Proving the ground-state spin of a seven-site cluster with 14 bonds as the repulsion varies

The seven sites have one orbital each, and the 14 bonds are 1–2–…–7, 1–6, 1–7, 2–7, 3–5, 3–6, 4–6, 4–7 and 5–7. The Hamiltonian is H = −t Σ hᵢⱼ + U Σ nᵢ↑nᵢ↓, where hᵢⱼ = Σσ (c†ᵢσ cⱼσ + h.c.) hops along a bond. Here t = −1, so energies are in units of |t|.

E(S) is the finite model's lowest energy with four electrons and total spin S. Which spin is lowest at each point of 3 ≤ U ≤ 8?

Lower bounds are rounded down, intervals where the spin is proved are rounded inwards, and those that contain a crossing outwards. Percentages come from the printed intervals.

The one-electron levels are −2.309, −1.697, −1, −0.512, 0.205, 1.178 and 4.135, so four free electrons close a shell below a gap of 0.697. Values on a grid prove nothing in between, but each E is a minimum of functions linear in U, and so is concave. It therefore lies above the chord through any two lower bounds, between their points, and below the straight line ⟨H(U)⟩ of any one trial state, whose slope is that state's number of doubly occupied sites. The lower bounds below come from verified Cholesky factorizations (the numbers of multiplets are 196 for S = 0 and 210 for S = 1; 0.1 s in all), and the lines from the lowest state at each point, rounded upwards.

U | E(0) ≥ | line above E(0) | E(1) ≥ | line above E(1) | other spins ≥
3 | −6.7816 | −7.5296 + 0.2494U | −6.6104 | −7.0646 + 0.1515U | −5.5179
5 | −6.3997 | −7.124 + 0.1449U | −6.3719 | −6.8377 + 0.0932U | −5.5179
5.6 | −6.3189 | −7.0206 + 0.1254U | −6.3195 | −6.7769 + 0.0818U | −5.5179
6 | −6.2710 | −6.9566 + 0.1143U | −6.2882 | −6.7387 + 0.0752U | −5.5179
8 | −6.0850 | −6.6888 + 0.0755U | −6.1640 | −6.5734 + 0.0512U | −5.5179

The lines above E(1) from U = 6 and 8 meet at U ≈ 6.8875, at a height of −6.2208. The nearest rival chord, under E(0), is at −6.1885 there and clears both ends too, so S = 1 on that whole interval. Between U = 5 and 5.6, the chord under E(1) minus the line −7.124 + 0.1449U above E(0) goes from 0.0276 to −0.00694, which gives S = 0 from 5 up to 5.479. Between U = 6 and 5.6, the chord under E(0) minus the line −6.7387 + 0.0752U above E(1) goes from 0.0165 to −0.00132, which gives S = 1 from 6 down to 5.630. The points were chosen one at a time, each near the middle of a long stretch that was still open. Using every interval's chords and the lines from its two ends, they decide this much:

point added | proved | share of the range left open
3 and 8 | S = 0 on (3, 4.06); S = 1 on (7.11, 8) | 61%
6 | S = 0 on (3, 4.2); S = 1 on (5.83, 8) | 33%
5 | S = 0 on (3, 5.45); S = 1 on (5.7, 8) | 5.0%
5.6 | S = 0 on (3, 5.57); S = 1 on (5.603, 8) | 0.66%

The singlet and the triplet cross somewhere in 5.570 ≤ U ≤ 5.603. At U = 5.6 their lines' slopes are 0.1254 and 0.0818, so raising U favours the triplet.